Bound states of a network with nine attractive vertices and two leads

The wires are AB, EF, JK of length 1; EH, IJ of length 2; AC, AD, BL, CF, DE, DG, FI, GK, HJ, KL of length 3. Half-infinite leads start at A and I. A continuous ψ has the energy ∫ψ′² + Σαψ(vertex)², with α = −3/2 at B and G; α = −1 at C, E, H, I, K and L; α = −1/2 at F; α = 0 at A, D and J. Count the levels λ = −κ² below the continuum, and bound them.

Bounds on λ and κ are rounded outwards (lower ones down, upper ones up), and for the supersolution κ coth κℓ is rounded down and κ/sinh κℓ up. Percentages and factors come from the printed bounds, and are rounded up.

For given vertex values, named after the vertices, the least energy is approached with ψ linear on the wires and nearly constant on the leads:

5A²/3 − B²/6 − C²/3 + D² + 5E²/6 + 7F²/6 − 5G²/6 − H²/6 − I²/6 + 11J²/6 + 2K²/3 − L²/3 − 2AB − 2AC/3 − 2AD/3 − 2BL/3 − 2CF/3 − 2DE/3 − 2DG/3 − 2EF − EH − 2FI/3 − 2GK/3 − 2HJ/3 − IJ − 2JK − 2KL/3
= −(1/6)(B + 6A + 2L)² − (1/3)(C + A + F)² − (5/6)(G + 2D/5 + 2K/5)² − (1/6)(H + 3E + 2J)² − (1/6)(I + 2F + 3J)² + (1/3)(L + 6A − K)² − 4(A + D/12 − F/12 − K/2)² + (209/180)(D − 60E/209 − 5F/209 − 6K/209)² + (1403/627)(E − 632F/1403 + 627J/1403 − 6K/1403)² + (14645/8418)(F + 2442J/2929 + 272K/2929)² + (6865/2929)(J − 3311K/6865)² + (6216/6865)K².

With six negative squares, there are exactly six negative levels.

Cutting every wire at its midpoint lowers all levels, and forcing ψ = 0 at a vertex's neighbours raises the lowest. Either way, each attractive vertex is left at the centre of a star, whose κ solves one equation.

vertex | cut star | pinned star
B | κ[tanh(κ/2) + tanh(3κ/2)] = 3/2, κ ≤ 1.065 | κ[coth(κ) + coth(3κ)] = 3/2, κ ≥ 0.363
C, L | κ[2 tanh(3κ/2)] = 1, κ ≤ 0.661 | κ[2 coth(3κ)] = 1, κ ≥ 0.429
E | κ[tanh(κ/2) + tanh(κ) + tanh(3κ/2)] = 1, κ ≤ 0.627 | unbound: Σ1/ℓ = 11/6 ≥ 1
F | κ[tanh(κ/2) + 2 tanh(3κ/2)] = 1/2, κ ≤ 0.397 | unbound: Σ1/ℓ = 5/3 ≥ 1/2
G | κ[2 tanh(3κ/2)] = 3/2, κ ≤ 0.87 | κ[2 coth(3κ)] = 3/2, κ ≥ 0.731
H | κ[tanh(κ) + tanh(3κ/2)] = 1, κ ≤ 0.714 | κ[coth(2κ) + coth(3κ)] = 1, κ ≥ 0.323
I | κ[1 + tanh(κ) + tanh(3κ/2)] = 1, κ ≤ 0.484 | κ[1 + coth(2κ) + coth(3κ)] = 1, κ ≥ 0.136
K | κ[tanh(κ/2) + 2 tanh(3κ/2)] = 1, κ ≤ 0.589 | unbound: Σ1/ℓ = 5/3 ≥ 1

So −1.14 ≤ λ₁ ≤ −0.534.

For given vertex values, the least energy plus κ²∫ψ² is a quadratic form. Its matrix Q has the diagonal α + κ×(leads) + Σκ coth κℓ and the off-diagonals −κ/sinh κℓ. At κ = 0.76, (κ coth κℓ, κ/sinh κℓ) is (1.185, 0.910) for ℓ = 1; (0.836, 0.350) for ℓ = 2; (0.776, 0.158) for ℓ = 3. Rounded down and applied to (2, 5, 1, 2, 2, 1, 20, 2, 1, 2, 4, 3), Q gives

A: 3.497×2 − 0.910×5 − 0.158×(1 + 2) = 1.97
B: 0.461×5 − 0.910×2 − 0.158×3 = 0.011
C: 0.552×1 − 0.158×(2 + 1) = 0.078
D: 2.328×2 − 0.158×(2 + 2 + 20) = 0.864
E: 1.797×2 − 0.158×2 − 0.910×1 − 0.350×2 = 1.668
F: 2.237×1 − 0.158×(1 + 1) − 0.910×2 = 0.101
G: 0.052×20 − 0.158×(2 + 4) = 0.092
H: 0.612×2 − 0.350×2 − 0.158×2 = 0.208
I: 1.372×1 − 0.158×1 − 0.350×2 = 0.514
J: 2.797×2 − 0.158×2 − 0.350×1 − 0.910×4 = 1.288
K: 1.737×4 − 0.158×(20 + 3) − 0.910×2 = 1.494
L: 0.552×3 − 0.158×(5 + 4) = 0.234

Such a positive vector with no negative row (a supersolution) makes Q positive semidefinite, so λ₁ ≥ −0.5776. In general Q has one negative pivot for each level below −κ². Take the pivots from A to L.

At κ = 0.749 they are 3.46, 0.206, 0.516, 2.28, 1.76, 1.69, 0.021, 0.503, 1.33, 2.63, 0.139, 0.171, and at 0.748 the negative one is L's −11, so −0.5611 ≤ λ₁ ≤ −0.5595.
At κ = 0.682 they are 3.24, 0.091, 0.372, 2.07, 1.62, 1.44, −0.105, 0.365, 1.14, 2.41, 1.51, 0.0038, and at 0.681 the negative ones are G's −0.11 and L's −0.0080, so −0.4652 ≤ λ₂ ≤ −0.4637.
At κ = 0.548 they are 2.83, −0.132, 0.206, 1.79, 1.35, 0.876, −0.347, 0.054, 0.672, 0.744, 0.322, 0.201, and at 0.547 the negative ones are B's −0.13, G's −0.35 and L's −0.19, so −0.3004 ≤ λ₃ ≤ −0.2992.
At κ = 0.468 they are 2.60, −0.258, 0.065, 1.59, 1.20, −0.058, −0.472, 2.11, 0.639, 2.10, 0.801, 0.0047, and at 0.467 the negative ones are B's −0.26, F's −0.087, G's −0.48 and L's −0.0060, so −0.21903 ≤ λ₄ ≤ −0.21808.
At κ = 0.361 they are 2.31, −0.416, −0.091, 1.36, 1.03, 1.35, −0.652, −0.306, 0.369, 1.94, 0.560, 0.0013, and at 0.36 the negative ones are B's −0.42, C's −0.093, G's −0.65, H's −0.31 and L's −0.0020, so −0.13033 ≤ λ₅ ≤ −0.12960.
At κ = 0.224 they are 2.00, −0.592, −0.244, 1.14, 0.848, 0.520, −0.846, −0.947, 0.071, 0.023, −41.8, 0.0021, and at 0.223 the negative ones are B's −0.59, C's −0.24, G's −0.85, H's −0.95, J's −0.035 and L's −0.0055, so −0.05018 ≤ λ₆ ≤ −0.04972.

Against those upper bounds, κ² of the deepest cut stars overstates the binding energies by at most a factor of 2.1, 64%, 71%, a factor of 2.1, a factor of 3.4 and a factor of 8.0, and the supersolution, with κ set just above the numerical ground state's, overstates the first by at most 3.3%.